Two charged anyons with statistics parameter 1/4 in a trap, between two solvable couplings

Two anyons in a plane gain the phase exp(iπα), α = 1/4, on exchange, and their wavefunction vanishes at contact. They have H = ½(p₁² + p₂² + r₁² + r₂²) + V in oscillator units, with V = 4/r at distance r. E is the lowest level with relative angular momentum α and an unexcited centre of mass.

Bounds are rounded outwards (lower ones down, upper ones up), and λ's fraction of the way between the solvable couplings is rounded down. Relative errors come from the printed numbers.

Write the state as f(r) times the free r^(1/4) exp(−r²/4). On f, H = 9/4 + K + V, and means ⟨…⟩ have the weight r^(3/2) exp(−r²/2). Here Krᵏ = k rᵏ − k(k + 1/2) rᵏ⁻². With V = λ/r and ε = E − 9/4, f = Σcₖrᵏ needs k(k + 1/2)cₖ = λcₖ₋₁ + (k − 2 − ε)cₖ₋₂, with c₀ = 1.

To end at degree 2 the series needs ε = 2, and then c₁ = (2/3)λ, c₂ = −2/5 + (2/15)λ² and c₃ = −(32/315)λ + (4/315)λ³. The largest zero of c₃, λ² = 8, λ ≈ 2.82843, gives the nodeless ground state f ≈ 1 + 1.886r + 0.6667r².

To end at degree 3 the series needs ε = 3, and then c₁ = (2/3)λ, c₂ = −3/5 + (2/15)λ², c₃ = −(58/315)λ + (4/315)λ³ and c₄ = 1/30 − (10/567)λ² + (2/2835)λ⁴. The largest zero of c₄, λ² = 25/2 + √109, λ ≈ 4.78960, gives likewise f ≈ 1 + 3.193r + 2.459r² + 0.5133r³.

ε(λ) is concave, being a minimum of linear functions, and λ = 4 lies at least 0.59738 of the way from 2.82843 to 4.78960, so ε ≥ 2 + 0.59738 ≥ 2.597. The two exact states, used as trial states, give the tangents 2 + 1.17157 × 0.55875 ≤ 2.655 and 3 − 0.7896 × 0.47063 ≤ 2.629, whose slopes are their means of 1/r. The chord can be rescaled. Give the first problem 0.42 of the relative kinetic energy and 0.323 of the trap, and the second the rest. They use 2.82843(0.42³ × 0.323)^¼ + 4.78960(0.58³ × 0.677)^¼ ≈ 3.9999 of λ, so ε ≥ (13/4)√(0.42 × 0.323) + (17/4)√(0.58 × 0.677) − 5/4 ≥ 2.6102.

At λ = 4 itself, take ε = 2.552, the best from a scan, and stop at degree 3, working with exact coefficients and rounding only for display:
f ≈ 1 + (8/3)r + 1.6229r² + 0.22410r³
(K + V − 2.552)f ≈ 0.0005471r² + 0.1004r³.
Both are positive, so Barta gives ε ≥ 2.552.
With 3.231 and degree 2:
f ≈ 1 + (8/3)r + 1.4871r²
(K + V − 3.231)f ≈ −0.0008000r − 1.831r².
Their signs differ everywhere, so the mean energy is lower and ε ≤ 3.231.

⟨Krᵏ⟩ = 0 and ⟨r⟩ = μ = √2 Γ(7/4)/Γ(5/4) ≈ 1.433966 give ⟨r²⟩ = 5/2, ⟨r³⟩ = (7/2)μ, ⟨r⁴⟩ = 45/4, ⟨r⁵⟩ = (77/4)μ and ⟨r⁶⟩ = 585/8. So Barta's unrounded f has ⟨f²⟩ ≈ 147.06, mean 2.552 + 0.065829 and variance 0.000699. The series ends at degree 4 with one change of sign at λ ≈ 3.178, where the second level is therefore at least 4, and it rises with λ, so Temple subtracts 0.000699/(4 − 2.617829).

Against the estimate ε ≈ 2.61744600 from 14 powers:
method | ε | relative error
chord | ≥ 2.597 | 0.78%
rescaled chord | ≥ 2.6102 | 0.28%
series of degree 3 | ≥ 2.552 | 2.5%
Temple | ≥ 2.61732 | 0.0048%
better tangent | ≤ 2.629 | 0.44%
series of degree 2 | ≤ 3.231 | 23%
mean of Barta's f | ≤ 2.61783 | 0.015%
Hence 4.86732 ≤ E ≤ 4.86783.